Casimir bounds for Mn₁₁ as an 11-site fragment of the triangular lattice

Sites 1, 2, 3, 5, 7, 9, 10, 11 are Mn³⁺ (s = 2); sites 4, 6, 8 are Mn⁴⁺ (s = 3/2). H = Σ J Sᵢ·Sⱼ over 18 bonds (model values, cm⁻¹):
J = 40 on 1–4, 2–6, 3–4, 3–6, 4–7, 5–6, 5–8, 6–7, 6–9, 6–10, 8–9, 8–11
J = −4 on 2–3, 2–5, 3–7, 5–9, 7–10, 9–10
Bound E₀, the lowest of its 2.5×10⁷ energies, by splitting H into solvable pieces.

Bounds, including those in the coupled state's steps, are rounded outwards (lower ones down, upper ones up). Gaps, the slack and its shares come from the printed numbers.

If H is a sum of pieces, E₀ is at least the sum of their lowest eigenvalues. S(A) sums the spins on the sites A, so S(A)² = Σ s(s+1) + 2Σ Sᵢ·Sⱼ. Two such spins of sizes a and b, coupled to c (written a ⊗ b → c), have S(A)·S(B) = [c(c+1) − a(a+1) − b(b+1)]/2. Images are under the 4 symmetries generated by (1 11)(3 5)(4 8)(7 9) and (2 10)(3 7)(5 9).

Minimizing each bond, E₀ ≥ −12×40×(3/2)×(2 + 1) − 6×4×2×2 = −2256. That would need S₆·S(2,3,5,7,9,10) = −6×4.5 = −27, below its minimum −19.5.

A star is a site with some of its neighbours. A linear program shares the couplings among stars:
  40 S₆·S(2,3,5,7,9,10) ≥ −40×(3/2)×(12 + 1) = −780
  40 S₄·S(1,3,7) ≥ −40×(3/2)×(6 + 1) = −420; likewise S₈·S(5,9,11)
  −4 S₂·S₃ ≥ −4×2×2 = −16; likewise S₂·S₅, S₇·S₁₀ and S₉·S₁₀
  −4 S₃·S₇ ≥ −4×2×2 = −16; likewise S₅·S₉
So E₀ ≥ −780 − 2×420 − 4×16 − 2×16 = −1716. Triangles such as S(2,3,6)² gain nothing. Bicliques such as S(2,6)·S(3,5) gain nothing.

Any state's mean energy bounds E₀ from above. A collinear state with 4, 6, 8 down satisfies every bond and gives −12×120 − 6×16 = −1536. In a coupled state Sᵢ acts as gᵢS(A) (projection theorem), with g = 1 at first. Joining A to B adds the energy K times the product S(A)·S(B), where K = Σ J gᵢgⱼ over the bonds between them:
  Align S(1,3,7) to 6: g = 1/3, inner bonds −4×4 = −16.
  Align S(2,10) to 4: g = 1/2.
  Align S(5,9,11) to 6: g = 1/3, inner bonds −4×4 = −16.
  S(1,3,7) with S₄, 6 ⊗ 3/2 → 9/2: product (24.75 − 42 − 3.75)/2 = −10.5, K = 3×40×(1/3) = 40, energy −420; g scales by (42 − 10.5)/24.75 = 14/11 and −3/11.
  S(5,9,11) with S₈, 6 ⊗ 3/2 → 9/2: product (24.75 − 42 − 3.75)/2 = −10.5, K = 3×40×(1/3) = 40, energy −420; g scales by (42 − 10.5)/24.75 = 14/11 and −3/11.
  S(1,3,4,7) with S(2,10), 9/2 ⊗ 4 → 17/2: product (80.75 − 24.75 − 20)/2 = 18, K = −2×4×(14/33)×(1/2) = −56/33, energy −336/11; g scales by (24.75 + 18)/80.75 = 9/17 and 8/17.
  S(1,2,3,4,7,10) with S(5,8,9,11), 17/2 ⊗ 9/2 → 13: product (182 − 80.75 − 24.75)/2 = 38.25, K = −2×4×(4/17)×(14/33) = −448/561, energy −336/11; g scales by (80.75 + 38.25)/182 = 17/26 and 9/26.
  S(1…5,7…11) with S₆, 13 ⊗ 3/2 → 23/2: product (143.75 − 182 − 3.75)/2 = −21, K = 2×40×(2/13) + 4×40×(21/143) = 5120/143, energy < −751.88.
So E₀ ≤ −2×16 − 2×420 − 2×336/11 − 751.88 < −1684.9, with S = 23/2.

method | certified E₀ | relative gap to −1701.29
18 bonds | ≥ −2256.0 | 33%
+ 117 stars | ≥ −1716.0 | 0.86%
+ 8 triangles | ≥ −1716.0 | 0.86%
+ 8 bicliques | ≥ −1716.0 | 0.86%
+ mixtures of S(A)², S(B)², S(A)·S(B) on pairs, ≤ 6 connected sites, stars or bicliques (0.2 s) | ≥ −1716.0 | 0.86%
SDP, ⟨O†O⟩ ≥ 0 for O linear in the spins (20 moments, <0.1 s) | ≥ −2420.9 | 42%
SDP, O quadratic (456 moments, 0.5 s) | ≥ −1702.04 | 0.044%
collinear | ≤ −1536.0 | 9.7%
coupled | ≤ −1684.9 | 0.96%
matrix-product state (80 multiplets kept, S = 23/2, 2 s) | ≤ −1701.29 | 0

Uncertified ⟨Sᵢ·Sⱼ⟩, averaged over images, in the matrix-product state (coupled state in brackets): −3.58 (−3.50) on 1–4, 3.90 (3.82) on 2–3, −3.26 (−3.23) on 2–6, −3.43 (−3.50) on 3–4, −3.19 (−3.08) on 3–6, 4.00 (4.00) on 3–7. The last split's slack, −1701.29 + 1716 = 14.71, divides among its pieces by how far their means in that state (from unrounded correlations) exceed their minima:
piece | mean | minimum | share with images
40 S₆·S(2,3,5,7,9,10) | −771.55 | −780 | 57%
40 S₄·S(1,3,7) | −417.67 | −420 | 32%
−4 S₂·S₃ | −15.60 | −16 | 11%
−4 S₃·S₇ | −16 | −16 | 0%